Order of two Bloch levels at W in a face-centred cubic lattice with space group F4̄3m

A particle in the infinite continuum has H = −∇² + V, with

V = −2 C₁ + 2.5 C₂
C₁ = cos x cos y cos z
C₂ = sin x sin y sin z

Lengths are in units of a/2π and energies of (2πħ/a)²/2m, for a cube of side a. Reciprocal vectors G = (h, j, l) have integer entries that are all even or all odd, and |G|² = h² + j² + l².

At Bloch vectors ±k, with k = (1, 1/2, 0), sector A is odd under (x, y, z) → (−z, y, −x) and (−z, −y, x). Sector B is odd under (−z, y, −x) and (x, −y, −z). Bound their lowest levels, E_A and E_B, and Δ = E_B − E_A.

Bounds are rounded outwards (lower ones down, upper ones up). Percentages, and bounds on Δ for this V, come from the printed numbers.

Term by term V ≥ −(2×1 + 2.5×1) = −4.5, and subdividing the cell proves V ≥ v = −2.51.

Sector A has symmetrized waves of kinetic energy 1.25, 3.25, 5.25, …, of which nine are needed.

function | kinetic energy t | mean square
f₁ = cos x cos(y/2) − cos(y/2) cos z | 1.25 | 1/2
f₂ = cos x cos(3y/2) − cos(3y/2) cos z | 3.25 | 1/2
f₃ = cos 2x cos(y/2) cos z − cos x cos(y/2) cos 2z | 5.25 | 1/4
f₄ = sin 2x sin(y/2) sin z − sin x sin(y/2) sin 2z | 5.25 | 1/4
f₅ = cos 2x cos(3y/2) cos z − cos x cos(3y/2) cos 2z | 7.25 | 1/4
f₆ = sin 2x sin(3y/2) sin z − sin x sin(3y/2) sin 2z | 7.25 | 1/4
f₇ = cos x cos(5y/2) − cos(5y/2) cos z | 7.25 | 1/2
f₈ = cos 2x cos(5y/2) cos z − cos x cos(5y/2) cos 2z | 11.25 | 1/4
f₉ = sin 2x sin(5y/2) sin z − sin x sin(5y/2) sin 2z | 11.25 | 1/4

C₁f₁ = −(1/4) f₁ − (1/4) f₂ + (1/4) f₃ + (1/4) f₅
C₂f₁ = (1/4) f₄ + (1/4) f₆
Vf₁ = 0.5 f₁ + 0.5 f₂ − 0.5 f₃ + 0.625 f₄ − 0.5 f₅ + 0.625 f₆
C₁f₂ = −(1/4) f₁ + (1/4) f₃ − (1/4) f₇ + (1/4) f₈
C₂f₂ = −(1/4) f₄ + (1/4) f₉
Vf₂ = 0.5 f₁ − 0.5 f₃ − 0.625 f₄ + 0.5 f₇ − 0.5 f₈ + 0.625 f₉

So f₁ has energy θ = 1.25 + 0.5 = 1.75, and squared couplings (after normalization) w₂ = 0.5² = 0.25, w₃ = 0.5²/2 = 0.125, w₄ = 0.625²/2 = 0.1953125, w₅ = 0.5²/2 = 0.125 and w₆ = 0.625²/2 = 0.1953125. Orthogonal to f₁ and f₂, H ≥ t + v ≥ 5.25 − 2.51 = 2.74. So E = 1.25 is a lower bound if the Schur complement of H − E on f₁ and f₂ is nonnegative. Each other function lowers that by at most the product of its couplings over t + v − E, which leaves 1/2 × [[a, b], [b, c]], with
a = 0.5 − 0.3203125/1.49 − 0.3203125/3.49 ≥ 0.193
c = 2 − 0.3203125/1.49 − 0.25/3.49 − 0.3203125/7.49 ≥ 1.67
|b| = |0.5 + 0.0703125/1.49| ≤ 0.548
As a > 0 and ac ≥ b², E_A ≥ 1.25. From above, f₁ + u f₂ has energy (1.75 + u + 3.25 u²)/(1 + u²), and u = −0.3 gives E_A ≤ 1.60.

Sector B starts at t = 1.25, 3.25, 5.25, …, of which nine are needed.

function | t | mean square
g₁ = cos x sin(y/2) − sin(y/2) cos z | 1.25 | 1/2
g₂ = cos x sin(3y/2) − sin(3y/2) cos z | 3.25 | 1/2
g₃ = sin 2x cos(y/2) sin z − sin x cos(y/2) sin 2z | 5.25 | 1/4
g₄ = cos 2x sin(y/2) cos z − cos x sin(y/2) cos 2z | 5.25 | 1/4
g₅ = sin 2x cos(3y/2) sin z − sin x cos(3y/2) sin 2z | 7.25 | 1/4
g₆ = cos 2x sin(3y/2) cos z − cos x sin(3y/2) cos 2z | 7.25 | 1/4
g₇ = cos x sin(5y/2) − sin(5y/2) cos z | 7.25 | 1/2
g₈ = sin 2x cos(5y/2) sin z − sin x cos(5y/2) sin 2z | 11.25 | 1/4
g₉ = cos 2x sin(5y/2) cos z − cos x sin(5y/2) cos 2z | 11.25 | 1/4

C₁g₁ = (1/4) g₁ − (1/4) g₂ − (1/4) g₄ + (1/4) g₆
C₂g₁ = (1/4) g₃ − (1/4) g₅
Vg₁ = −0.5 g₁ + 0.5 g₂ + 0.625 g₃ + 0.5 g₄ − 0.625 g₅ − 0.5 g₆
C₁g₂ = −(1/4) g₁ + (1/4) g₄ − (1/4) g₇ + (1/4) g₉
C₂g₂ = (1/4) g₃ − (1/4) g₈
Vg₂ = 0.5 g₁ + 0.625 g₃ − 0.5 g₄ + 0.5 g₇ − 0.625 g₈ − 0.5 g₉

Here θ = 1.25 − 0.5 = 0.75, and w₂ = 0.5² = 0.25, w₃ = 0.625²/2 = 0.1953125, w₄ = 0.5²/2 = 0.125, w₅ = 0.625²/2 = 0.1953125 and w₆ = 0.5²/2 = 0.125. Keeping g₁ and g₂, with E = 0.449 below 5.25 − 2.51:
a = 0.301 − 0.3203125/2.291 − 0.3203125/4.291 ≥ 0.0865
c = 2.801 − 0.3203125/2.291 − 0.25/4.291 − 0.3203125/8.291 ≥ 2.5642
|b| = |0.5 − 0.0703125/2.291| ≤ 0.4694
As a > 0 and ac ≥ b², E_B ≥ 0.449. From above, g₁ + u g₂ has energy (0.75 + u + 3.25 u²)/(1 + u²), and u = −0.19 gives E_B ≤ 0.654.

So far −1.151 ≤ Δ ≤ −0.596, which already puts B lower. Now let P project on a sector's n functions of least kinetic energy, listed above or not. Ritz's upper bound ignores the rest. Schur's lower bound keeps the couplings to them, but lowers V to −2.51 among them. Aronszajn's lowers W = V + 2.51 ≥ 0 to WP(PWP)⁻¹PW, and also bounds the second level, which Temple's inequality needs.

sector | n | Ritz (upper) | Schur | Aronszajn | Temple | (upper − best lower)/splitting | time
A | 1 | 1.75 | 0.49 | 0.58 | no bound | 130% | 4 ms
A | 4 | 1.492 | 1.409 | 1.412 | 1.304 | 8.9% | 5 ms
A | 11 | 1.4440 | 1.4420 | 1.4421 | 1.4329 | 0.21% | 4 ms
A | 25 | 1.442426 | 1.442409 | 1.442409 | 1.442244 | 0.0019% | 5 ms
B | 1 | 0.75 | 0.14 | 0.23 | −1.52 | 58% | 5 ms
B | 4 | 0.594 | 0.511 | 0.516 | 0.444 | 8.7% | 4 ms
B | 11 | 0.5418 | 0.5406 | 0.5406 | 0.5370 | 0.13% | 5 ms
B | 25 | 0.5408599 | 0.5408538 | 0.5408539 | 0.5408106 | 0.00067% | 6 ms

Hence −0.9015721 ≤ Δ ≤ −0.9015491, and B is lower. Among all the levels at this k (uncertified), E_A is band 3 and E_B is band 2.

First-order perturbation theory gives Δ = −1. Second order gives 1.75 − 0.25/2 − 0.3203125/4 − 0.3203125/6 ≈ 1.4915 for A, which is provably too high, by about 5.4% of |Δ|. For B it gives 0.75 − 0.25/2 − 0.3203125/4 − 0.3203125/6 ≈ 0.4915, which is provably too low, by about 5.5% of |Δ|.

By Hellmann–Feynman, ⟨C⟩ is a level's slope in that term's amplitude. The means in the converged states are uncertified, and the last column is proved.

term | mean in f₁ | in state A | in g₁ | in state B | Δ without the term
C₁ | −1/4 | −0.04 | 1/4 | 0.39 | [−0.000001, 0.000001]
C₂ | 0 | −0.09 | 0 | −0.04 | [−0.969, −0.968]